Is the CCSD density matrix that of any state? H₂CNNC with C2–N2 at 2 Å, (10e, 9o)

The model geometry is planar Cs, with these bond lengths in Å: C1–N1 1.24; N1–N2 1.32; C2–N2 1.18; C1–H1 1.09; C1–H2 1.09. Angles: N1–N2–C2 180°, N2–N1–C1 122°, H1–C1–N1 123°, H2–C1–N1 118°. Dihedral: N2–N1–C1–H1 0°. From there C2–N2 is set to 2 Å, the pieces moving rigidly. H is the Coulomb Hamiltonian of 10 electrons in the 9 natural orbitals of a ¹A′ CASSCF/cc-pVDZ solution, with 9 inner orbitals (9 a′) kept full. This finite model is defined by its integrals in double precision, and its lower bounds say nothing about the continuum.

Orbitals (Cs labels; main atomic weights):
1 (a′): σ(C2–N2); C2 2s 75%, N2 2p 14%
2 (a′): σ*(C2–N2); N2 2s 34%, N2 2p 25%, C2 2s 23%
3 (a″): π(C1–N1, N1–N2); N1 2p 55%, C1 2p 33%
4 (a′): in-plane π(C2–N2); N2 2p 52%, C2 2p 44%
5 (a″): π(C2–N2); N2 2p 48%, C2 2p 38%
6 (a″): π*(C2–N2); C2 2p 61%, N2 2p 30%
7 (a′): in-plane π*(C2–N2); C2 2p 56%, N2 2p 40%
8 (a″): π*(C1–N1, N1–N2); C1 2p 46%, N1 2p 44%
9 (a′): σ*(C2–N2); C2 2p 83%, N2 2s 9%

The determinant Φ with occupations |222220000⟩ lies at −185.3022 hartree. E is H's lowest singlet eigenvalue, in millihartree (mEh) from there, and −E will be called the correlation energy. Which positivity conditions do the CCSD moments break, and does that take the CCSD energy below E?

Energy bounds are rounded outwards (lower ones down, upper ones up), and the Hartree–Fock, MP2, CCSD and CCSD(T) energies towards E. The bounds' gaps, and the percentages that follow, come from the printed numbers.

⟨H⟩ is linear in the one- and two-electron density matrices (the moments), so its minimum under conditions that every state obeys is a lower bound, here certified in interval arithmetic. The minimizing moments are called the optimum. With annihilators a, occupations n = a†a and their total N, ⟨B†B⟩ ≥ 0 for any linear combination B of monomials aa (D), a†a† (Q) or a†a (G). For aaa (T1) or a†aa (T2), the three-electron terms cancel in ⟨B†B + BB†⟩ ≥ 0. The moments are spin-invariant, and obey the sum rules ⟨X(N − 10)⟩ = ⟨XS_z⟩ = 0 for X = 1 or a†a.

Full CI (2,676 ¹A′ functions) gives a state Ψ with the leading weights |222220000⟩ 0.563, |222020200⟩ 0.103, |222202000⟩ 0.099, |222111100⟩ 0.088, |222002200⟩ 0.033, |221211010⟩ 0.016. Ψ proves E ≤ −306.32 and is numerically exact, so a lower bound's gap to that is its own slack. MP2, CCSD (iterated from the CISD amplitudes) and CCSD(T) are floating-point values for the same H, on the restricted Hartree–Fock solution that Φ relaxes to. Its HOMO–LUMO gap is 0.42 hartree. In mEh from Φ, it lies at −84.95, MP2 at −148.29, CCSD at −295.71 and CCSD(T) at −350.52. Counted from Hartree–Fock, as is usual, the correlation energy would be only 221.37 mEh, and the shares of −E below would be 1.4 times as large.

The CCSD moments are symmetrized matrix elements between its left (Λ) and right states. They obey the sum rules and give its energy, but since the two states differ, squares need not be positive. Like the optima, they are uncertified. In this selection, n with no arrow counts both spins, and S is an orbital's spin.
rounded mean of | Ψ | CCSD | DQG+T1+T2 | DQG
n₁ | 1.979 | 1.986 | 1.977 | 1.954
n₂ | 1.941 | 1.951 | 1.936 | 1.915
n₃ | 1.923 | 1.936 | 1.921 | 1.908
n₄ | 1.570 | 1.746 | 1.571 | 1.568
n₅ | 1.567 | 1.820 | 1.564 | 1.579
n₆ | 0.435 | 0.173 | 0.438 | 0.446
n₇ | 0.434 | 0.262 | 0.434 | 0.435
n₈ | 0.083 | 0.070 | 0.087 | 0.101
n₉ | 0.069 | 0.056 | 0.073 | 0.094
a†₇↑a†₇↓a₄↓a₄↑ | −0.330 | −0.282 | −0.318 | −0.313
a†₆↑a†₆↓a₅↓a₅↑ | −0.312 | −0.217 | −0.300 | −0.283
a†₈↑a†₈↓a₃↓a₃↑ | −0.147 | −0.144 | −0.147 | −0.173
S₆·S₇ | −0.067 | −0.141 | −0.071 | −0.100
S₄·S₅ | −0.067 | −0.141 | −0.071 | −0.082

An eigenvalue is the least value of a condition's mean square over B with coefficients of norm 1. For the CCSD moments:
condition | eigenvalue | its operator B
D | −0.086 | 0.69 a₆↑a₄↑ − 0.58 a₇↑a₅↑ − 0.38 a₇↑a₆↑ − 0.17 a₅↑a₄↑ + …
Q | −0.087 | 0.69 a†₅↑a†₇↑ − 0.58 a†₄↑a†₆↑ + 0.37 a†₄↑a†₅↑ + 0.18 a†₆↑a†₇↑ + 0.12 a†₃↑a†₇↑ + …
G | −0.20 | 0.47 a†₅↑a₆↑ + 0.47 a†₅↓a₆↓ + 0.45 a†₄↑a₇↑ + 0.45 a†₄↓a₇↓ + 0.15 n₆↑ + …
T1 | −0.16 | 0.47 a₆↑a₄↓a₄↑ + 0.46 a₇↓a₇↑a₅↑ + 0.45 a₇↑a₆↑a₄↓ − 0.32 a₇↓a₆↑a₄↑ + 0.28 a₇↓a₇↑a₆↑ + …
T2 | −0.29 | 0.43 a†₄↓a₇↓a₅↑ + 0.33 n₆↑a₅↑ + 0.31 a†₇↓a₆↑a₄↓ + 0.29 a†₄↑a₇↑a₅↑ + 0.24 a†₅↓a₆↓a₅↑ + …

CCSD violates D, for example on orbitals 5 [π(C2–N2)] and 6 [π*(C2–N2)]. Take B₁ = a₅↓a₅↑ and B₂ = a₆↓a₆↑.
rounded mean of | Ψ | CCSD
B₁†B₁ = n₅↑n₅↓ | 0.715 | 0.827
B₂†B₂ = n₆↑n₆↓ | 0.150 | 0.005
B₁†B₂ = a†₅↑a†₅↓a₆↓a₆↑ | −0.312 | −0.217
In the last column the cross term's size exceeds the Cauchy–Schwarz limit √(0.827×0.005) = 0.064. For B = B₁ + 3B₂, ⟨B†B⟩ = 0.827 + 9×0.005 − 6×0.217 = −0.430, against 0.193 in Ψ.

CCSD violates Q, for example on orbitals 5 [π(C2–N2)] and 6 [π*(C2–N2)]. Take B₁ = a†₆↑a†₆↓ and B₂ = a†₅↑a†₅↓.
rounded mean of | Ψ | CCSD
B₁†B₁ = (1−n₆↑)(1−n₆↓) = 1 − n₆↑ − n₆↓ + n₆↑n₆↓ | 0.716 | 0.832
B₂†B₂ = (1−n₅↑)(1−n₅↓) = 1 − n₅↑ − n₅↓ + n₅↑n₅↓ | 0.148 | 0.007
B₁†B₂ = a₆↓a₆↑a†₅↑a†₅↓ = a†₅↑a†₅↓a₆↓a₆↑ | −0.312 | −0.217
In the last column the cross term's size exceeds the Cauchy–Schwarz limit √(0.832×0.007) = 0.076. For B = B₁ + 3B₂, ⟨B†B⟩ = 0.832 + 9×0.007 − 6×0.217 = −0.407, against 0.176 in Ψ.

CCSD violates G, for example on orbitals 4 [in-plane π(C2–N2)], 5 [π(C2–N2)], 6 [π*(C2–N2)] and 7 [in-plane π*(C2–N2)]. Take B₁ = a†₄↑a₇↑ and B₂ = a†₅↑a₆↑.
rounded mean of | Ψ | CCSD
B₁†B₁ = (1−n₄↑)n₇↑ = n₇↑ − n₄↑n₇↑ | 0.184 | 0.092
B₂†B₂ = (1−n₅↑)n₆↑ = n₆↑ − n₅↑n₆↑ | 0.176 | 0.047
B₁†B₂ = a†₇↑a₄↑a†₅↑a₆↑ = −a†₅↑a†₇↑a₆↑a₄↑ | −0.095 | −0.122
In the last column the cross term's size exceeds the Cauchy–Schwarz limit √(0.092×0.047) = 0.066. For B = B₁ + B₂, ⟨B†B⟩ = 0.092 + 0.047 − 2×0.122 = −0.105, against 0.170 in Ψ.

CCSD violates T1, for example on orbitals 4 [in-plane π(C2–N2)], 5 [π(C2–N2)], 6 [π*(C2–N2)] and 7 [in-plane π*(C2–N2)]. Take B₁ = a₇↑a₅↓a₅↑ and B₂ = a₆↓a₅↑a₄↑ (braces are anticommutators).
rounded mean of | Ψ | CCSD
{B₁†, B₁} = n₅↑n₅↓n₇↑ + (1−n₅↑)(1−n₅↓)(1−n₇↑) = 1 − n₅↑ − n₅↓ − n₇↑ + n₅↑n₅↓ + n₅↑n₇↑ + n₅↓n₇↑ | 0.225 | 0.050
{B₂†, B₂} = n₄↑n₅↑n₆↓ + (1−n₄↑)(1−n₅↑)(1−n₆↓) | 0.017 | −0.014
{B₁†, B₂} = −[n₅↑ + (1−n₅↑)]a†₅↓a†₇↑a₆↓a₄↑ = −a†₅↓a†₇↑a₆↓a₄↑ | 0.016 | −0.065
The last column's −0.014 for B₂ is already impossible, and the cross term makes it worse. For B = B₁ + B₂, ⟨B†B + BB†⟩ = 0.050 − 0.014 − 2×0.065 = −0.094, against 0.274 in Ψ.

CCSD violates T2, for example on orbitals 4 [in-plane π(C2–N2)], 5 [π(C2–N2)], 6 [π*(C2–N2)] and 7 [in-plane π*(C2–N2)]. Take B₁ = a†₄↓a₇↓a₄↑ and B₂ = a†₅↓a₆↓a₄↑.
rounded mean of | Ψ | CCSD
{B₁†, B₁} = n₄↑(1−n₄↓)n₇↓ + (1−n₄↑)n₄↓(1−n₇↓) = n₄↓ − n₄↑n₄↓ + n₄↑n₇↓ − n₄↓n₇↓ | 0.054 | 0.085
{B₂†, B₂} = n₄↑(1−n₅↓)n₆↓ + (1−n₄↑)n₅↓(1−n₆↓) | 0.235 | 0.028
{B₁†, B₂} = −[n₄↑ + (1−n₄↑)]a†₅↓a†₇↓a₆↓a₄↓ = −a†₅↓a†₇↓a₆↓a₄↓ | −0.095 | −0.122
In the last column the cross term's size exceeds the Cauchy–Schwarz limit √(0.085×0.028) = 0.049. For B = B₁ + B₂, ⟨B†B + BB†⟩ = 0.085 + 0.028 − 2×0.122 = −0.131, against 0.099 in Ψ.

The lower bounds L are:
conditions | L | gap over −E | seconds
DQ | −2655.86 | 767% | 0.3
DQG | −342.41 | 12% | 0.7
DQG+T1 | −329.63 | 7.6% | 1.6
DQG+T1+T2 | −312.68 | 2.1% | 16
Each comes with an identity ⟨H⟩ − L = a sum of squares, which holds for any moments that obey the sum rules. Split by condition, the certificates found give, in mEh:
certificate | moments | D | Q | G | T1 | T2 | rounding | ⟨H⟩ − L
DQ | Ψ | 490.08 | 1859.44 | – | – | – | 0.02 | 2349.54
DQ | CCSD | 492.35 | 1867.80 | – | – | – | 0.00 | 2360.15
DQG | Ψ | 1.18 | 10.72 | 24.19 | – | – | 0.00 | 36.09
DQG | CCSD | 0.71 | 15.84 | 30.15 | – | – | 0.00 | 46.70
DQG+T1 | Ψ | 0.03 | 3.06 | 12.17 | 8.04 | – | 0.01 | 23.31
DQG+T1 | CCSD | 0.03 | 9.21 | 21.79 | 2.89 | – | 0.00 | 33.92
DQG+T1+T2 | Ψ | 0.03 | 0.81 | 0.06 | 0.19 | 5.25 | 0.02 | 6.36
DQG+T1+T2 | CCSD | 0.14 | 2.99 | 0.24 | 0.33 | 13.27 | 0.00 | 16.97

CCSD is at least 10.61 mEh above E (about 3.5% of −E), although no state has its moments. DQG already shows that CCSD(T) is below E, and DQG+T1+T2 puts it at least 37.84 mEh below (about 12% of −E). MP2 is at least 158.03 mEh above E (about 52% of −E).